Two protons and four neutrons in the 0d5/2 shell with a delta force: bounds on the lowest I = 5, T = 1 level

Two protons and four neutrons occupy one j = 5/2 orbit, a finite basis of 12 states, as in the simplest model of ²²Ne on a ¹⁶O core. In MeV,
H = −2 n₀ − 2.17 n₁ − 0.46 n₂ − 1.22 n₃ − 0.19 n₄ − 1.9 n₅,
where n_J counts the pairs of angular momentum J = 0, …, 5 (isospin 1 for even J, 0 for odd). The pair energies are those of an attractive contact force whose spin-triplet strength is 2 times its singlet strength, scaled and rounded. Bound E, the lowest of the two levels with total spin I = 5 and isospin T = 1.

Bounds are rounded outwards (lower ones down, upper ones up), and the certificate's collected terms down. Gaps and percentages come from the printed numbers.

⟨H⟩ depends only on the mean n_J ≥ 0, so minimizing it under any conditions that every state obeys bounds E from below. There are 6·5/2 = 15 pairs, so E ≥ 15·(−2.17) = −32.55. Written as a sum over pairs, T² fixes Y = n₀ + n₂ + n₄ at T(T + 1)/2 + 3·6·4/8 = 10. Likewise I² fixes X = 2 n₁ + 6 n₂ + 12 n₃ + 20 n₄ + 30 n₅ at I(I + 1) + 6·4·j(j + 1) = 30 + 210 = 240. These sum rules give −21.36, at n₀ = 11/2, n₄ = 9/2 and n₅ = 5.

The square of the rank-k multipole operator (k = 2, …, 5) can't be negative. Recoupled into pairs, it is G_k = 6 + 2 Σ R_k(J) n_J ≥ 0, with R_k(J) = −6(−1)^J{5/2 5/2 J; 5/2 5/2 k} (a 6j symbol). The isovector one (k ≥ 1) is G′_k = 18 + 2 (Σ_(J even) − 3 Σ_(J odd)) R_k(J) n_J ≥ 0. The SO(5) quasi-spin Casimir gives n₀ = [(6 − v)(12 − v)/4 + t(t + 1) − 2]/6 at seniority v and reduced isospin t. State counting allows (v, t) = (4, 1) and (4, 0), with n₀ = 2/3 and 1/3, so 1/3 ≤ n₀ ≤ 2/3.

Of these 11 inequalities the minimum violates five. Each step imposes the violated one that raises the bound most. Only the closest runners-up are named, and bounds come from the unrounded minima.
1. Imposing n₀ ≤ 2/3 gives E ≥ −14.48, at n₀ = 2/3, n₂ = 145/21, n₄ = 17/7 and n₅ = 5. In its place, G₃ (which was −7.9) would give −18.22, G₅ (which was −5.2) would give −18.53 and G′₁ (which was −13) would give −19.04.
2. G′₁ = 18 − (70 n₀ − 186 n₁ + 46 n₂ − 66 n₃ − 10 n₄ + 150 n₅)/35 is −92/7 there. Imposing G′₁ ≥ 0 gives E ≥ −14.20, at n₀ = 2/3, n₁ ≈ 1.027, n₂ ≈ 4.851, n₄ = 251/56 and n₅ ≈ 3.973. In its place, G₄ (which was −0.14) would give −14.44 and G₅ (which was −0.36) would give −14.44.
Now all 11 hold. For a certificate, subtract the conditions with rounded multipliers, collect terms, and give all 15 pairs the lowest coefficient:
H ≥ H − 1.424 (2/3 − n₀) − 0.02109 G′₁ − 1.782 (Y − 10) − 0.01688 (X − 240)
≥ 20.5422 − 2.3159 n₀ − 2.3159 n₁ − 2.3156 n₂ − 1.4624 n₃ − 2.3157 n₄ − 2.3161 n₅
≥ 20.5422 − 15·2.3161 ≥ −14.20.
Leaving out one group at a time, the linear program falls to −16.17 without seniority and to −14.44 without the G′_k, and can spare the even-rank G_k or the odd-rank G_k.

Trial states in this sector bound E from above. One of greatest G₂, with n_J ≈ 0.56, 0.92, 3.26, 1.53, 6.18, 2.55, gives E ≤ −12.49. The best I = 5, T = 1 vector in 8 determinants (20 ms), with n_J ≈ 0.67, 1.06, 2.87, 1.49, 6.46, 2.45, gives E ≤ −12.65. The best vector's excess of 1.55 MeV over −14.20 comes from the certificate's terms (multiplier times value in the unrounded state), led by 0.8537·1.49 for n₃ (82%) and 0.02109·12.7 for G′₁ (17%). The other 1% is rounding and smaller terms.

For O of the form a†a†a† (T1) or a†a†a (T2), the three-body terms of O†O + OO† ≥ 0 cancel, which leaves 25 matrix conditions on the n_J, of size ≤ 6. Step 2 violates nine, above all T2 at rank 7/2 and isospin 1/2. That one implies 3 n₀ + 148 n₁ − 43 n₂ + 205 n₃ + 25 n₄ − 60 n₅ ≥ 0, where step 2 has −181, and this cut alone gives −14.06. With all 25, a minimum (uncertified) has n_J ≈ 0.67, 0.82, 4.30, 0.76, 5.04, 3.43.
conditions | E ≥ | gap | time
sum rules | −21.36 | 440% | <1 ms
linear program | −14.20 | 78% | 1 ms
+ T1 | −13.50 | 43% | 20 ms
+ T2 | −13.48 | 42% | 40 ms
Gaps to the upper bound are shares of the 1.98 MeV spread of the pair energies. So −13.48 ≤ E ≤ −12.65 MeV, with the lower bound from the T2 row, whose own certificate isn't printed.

For 6 nucleons and I = 5, each isospin has its own value of Y, and so its own two lower bounds and upper bound:
T | levels | linear program | + T1, T2 | E ≤
0 | 3 | −17.41 | −16.42 | −15.98
1 | 2 | −14.20 | −13.48 | −12.65
2 | 1 | −10.63 | −10.04 | −9.57
This proves that T = 0 lies lowest, by at least 2.50 MeV.